Two strictly correlated electrons in a double dot

In the continuous plane, the density ρ is a sum of normalized Gaussians ∝ exp(−a|r − R|²) with centres R on the z axis: weight 1.1 with a = 1 at z = 0 and weight 0.9 with a = 2 at z = 3. At distance d the two electrons repel with 1/d. V is the least mean repulsion of any plan, a joint distribution of their positions with density ρ.

Bounds on V are rounded outwards (lower ones down, upper ones up). Percentages come from the printed numbers.

Let s be the distance from the z axis. Each electron has ⟨z⟩ = 1.35, a variance of 2.615 in z, and ⟨s²⟩ = 0.3875. The mean d² is at most 4(2.615 + 0.3875), which would need a fixed centre of mass. As 1/d is falling and convex in d², V ≥ 0.2885, which misses by 6.9% of V (in percentages, the best upper bound below stands for V). Independent electrons would repel by 0.912 (uncertified).

Putting them on opposite sides of the axis keeps ρ and maximizes d² = (z − z′)² + (s + s′)², which leaves a transport problem in the half-plane of (z, s). On a mesh, a plan that pairs cells gives an upper bound. A bilinear Kantorovich potential with u(r) + u(r′) ≤ 1/d everywhere gives V ≥ ∫ρu. Both allow for the curvature of 1/d, at most 2/d³, inside the cells, and for the density beyond the mesh.
cells | V ≥ | V ≤ | gap/V | time
18×6 | 0.2939 | 0.3129 | 6.1% | 0.3 s
30×10 | 0.3060 | 0.3110 | 1.6% | 0.5 s
48×16 | 0.30890 | 0.31031 | 0.45% | 3 s
72×24 | 0.30954 | 0.31010 | 0.18% | 32 s
108×36 | 0.309759 | 0.310006 | 0.080% | 320 s

Moving the dots, with their shapes fixed (72×24 cells):
centres | V ≥ | V ≤
0, 0.75 | 0.5991 | 0.6014
0, 1.5 | 0.4850 | 0.4865
0, 4.5 | 0.2244 | 0.2249

The rest is uncertified, from the finest mesh. For an electron at a given z, the table has the density per unit length, the mean number to its left, its partner's mean position and distance, u on and off the axis, and half the Hartree potential on the axis, which an independent partner would give. Only the potentials' slopes are comparable.
z | per length | number to the left | partner's z | distance | u, s = 0 | u, s = 0.5 | ½v_H
−1 | 0.23 | 0.09 | 2.2 | 3.3 | 0.115 | 0.110 | 0.74
−0.5 | 0.48 | 0.26 | 2.6 | 3.3 | 0.158 | 0.153 | 0.99
0 | 0.62 | 0.55 | 3.0 | 3.2 | 0.204 | 0.197 | 1.13
0.5 | 0.48 | 0.84 | 3.2 | 3.1 | 0.252 | 0.243 | 1.05
1 | 0.23 | 1.01 | 2.0 | 3.1 | 0.301 | 0.286 | 0.86
1.5 | 0.07 | 1.08 | −0.9 | 3.0 | 0.261 | 0.245 | 0.75
2 | 0.11 | 1.12 | −0.9 | 3.3 | 0.213 | 0.202 | 0.83
2.5 | 0.44 | 1.24 | −0.6 | 3.3 | 0.171 | 0.161 | 1.12
3 | 0.72 | 1.55 | −0.1 | 3.3 | 0.127 | 0.119 | 1.32
3.5 | 0.44 | 1.86 | 0.4 | 3.2 | 0.080 | 0.073 | 1.05

The plan has a correlation coefficient of −0.73 along the axis and −0.86 across it. Its mean d² is 10.476, against the limit of 12.0, and d has mean 3.2333 and spread 0.15. With 1.08 electrons below z = 1.5, both lie on one side of it with probability 0.08; the least possible is 0.08, and independence gives 0.50.